Band bottom of a hexagonal array of quantum dots with plane group p6

A particle in the infinite continuum has H = −∇²/(4π²) + V. The cell is spanned by two unit vectors 120° apart. With centres in fractional coordinates, V = −2 in discs of radius 0.11 centred at (1/15, 0.4), (1/3, 14/15), (0.4, 1/3), (0.6, 2/3), (2/3, 1/15) and (14/15, 0.6); and V = 0 elsewhere. Bound its least energy E₀.

Bounds are rounded outwards (lower ones down, upper ones up), and each term in a sum's upper bound is rounded up. Percentage widths come from the printed numbers.

The discs fill f = 6×π×0.11²/(√3/2) ≈ 0.263364 of the cell. So ⟨V⟩ ≈ −0.52673, its variance is σ² ≈ 0.7760, and −2 ≤ E₀ ≤ −0.526. Wave vectors are listed in the reciprocal basis, so exp(2πi G·r) is periodic for integers G = (h, j), and |G|² = (4/3)[h² + hj + j²]. The ground state is periodic, and every wave but the constant has kinetic energy t = |G|² ≥ 4/3. Temple's bound fails, since 4/3 − 2 doesn't exceed ⟨V⟩. Capping all those t at 4/3 lowers H to 4/3 + V minus 4/3 times the projector on the constant. So E is a lower bound if 4/3 + V − E is positive, with harmonic mean at least 4/3. At E = −1.236 that mean is 1/(0.263364/(4/3 − 0.764) + 0.736636/(4/3 + 1.236)) ≈ 1.3346.

The Fourier coefficients are V(G) = V f F S, where F = 2J₁(x)/x at x = 2π|G| × radius, and S is the mean of exp(−2πi G·r) over the centres. Let w sum |V(G)|² over a set of equivalent G, so that by Parseval the w total σ². Off the constant, H ≥ t − 2, so by the Schur complement any E below −2/3 with Σ w/(t − 2 − E) ≤ ⟨V⟩ − E is a lower bound. Try E = −0.811, with F and w calculated from unrounded values:

G | count | t | x | F | S | w | w/(t − 1.189) ≤
(1, 0) | 6 | 4/3 | 0.80 | 0.922 | −0.132 | 0.02462 | 0.1706
(1, 1) | 6 | 4 | 1.38 | 0.779 | −0.396 | 0.1584 | 0.0564
(2, 0) | 6 | 16/3 | 1.60 | 0.714 | 0.159 | 0.0215 | 0.0052
(1, 2) | 6 | 28/3 | 2.11 | 0.537 | 0.631 | 0.1910 | 0.0235
(2, 1) | 6 | 28/3 | 2.11 | 0.537 | −0.373 | 0.06670 | 0.0082
(3, 0) | 6 | 12 | 2.39 | 0.436 | 0.539 | 0.09187 | 0.0085
(2, 2) | 6 | 16 | 2.76 | 0.305 | −0.348 | 0.0187 | 0.0013
(1, 3) | 6 | 52/3 | 2.88 | 0.266 | −0.081 | 0.000784 | 0.0001
(3, 1) | 6 | 52/3 | 2.88 | 0.266 | −0.291 | 0.0100 | 0.0007

The remaining 0.1924, or 25% of σ², has t ≥ 64/3 and adds at most 0.0096. The total, 0.2841, is under ⟨V⟩ − E ≥ 0.2842, so E₀ ≥ −0.811, which beats −1.236.

In real space, cut out a disc of radius 0.145 around each dot, with a free (Neumann) wall, which can only lower the energy. These don't overlap, and H ≥ 0 between them. At E = −1.187 the radial solution J₀(qr) has q ≈ 5.665, no node, and u′/u ≈ −1.857 at r = 0.11. The outer solution, with decay rate 6.8455 and no slope at the wall, has the lower value −1.860 there. Joined, they make a positive u with Hu ≥ Eu, so E₀ ≥ −1.187, which is no better than −0.811.

Now keep all waves below t = Λ, and write [g] for a function's matrix in them. Schur's bound subtracts ([V²] − [V]²)/(Λ − 2 − E) from [V]. Capping the kinetic energy at Λ replaces [V] by [1/(Λ + V − E)]⁻¹ − Λ + E, since a positive g is at least [1/g]⁻¹. Either way, E is a lower bound if t plus that matrix has no eigenvalue below E.

waves | Λ | Ritz (upper) | Schur | capped | width/(⟨V⟩ − E₀) | time
1 | 4/3 | −0.52 | −1.49 | −1.24 | 671% | 4 ms
7 | 4 | −0.54 | −0.83 | −0.78 | 224% | 4 ms
19 | 28/3 | −0.585 | −0.671 | −0.663 | 73% | 5 ms
73 | 28 | −0.6322 | −0.6398 | −0.6396 | 6.9% | 12 ms
199 | 76 | −0.6336 | −0.6354 | −0.6354 | 1.7% | 59 ms
595 | 676/3 | −0.63405 | −0.63441 | −0.63440 | 0.33% | 0.7 s

So −0.63440 ≤ E₀ ≤ −0.63405. The table's percentages take ⟨V⟩ − E₀ as 0.10732. From 73 waves on, the width falls about as Λ^−1.5. The Ritz state has kinetic energy 0.11, and 37% of its weight in the discs, which fill 26%.

Second-order perturbation theory has Σw/t ≈ 0.0185 + 0.0396 + 0.0040 + 0.0205 + 0.0071 + 0.0077 + 0.0012 + 5×10⁻⁵ + 0.0006, plus at most 0.0091. Its energy, in [−0.636, −0.625], isn't placed on either side of E₀ by these bounds.

At other strengths:

V scaled by | ⟨V⟩ | capped, one wave | E₀ from 199 waves
−1 | 0.527 | 0.226 | [0.4320, 0.4331]
0.25 | −0.132 | −0.175 | [−0.1383, −0.1381]
1 | −0.527 | −1.236 | [−0.6354, −0.6336]
4 | −2.107 | −7.065 | [−3.863, −3.832]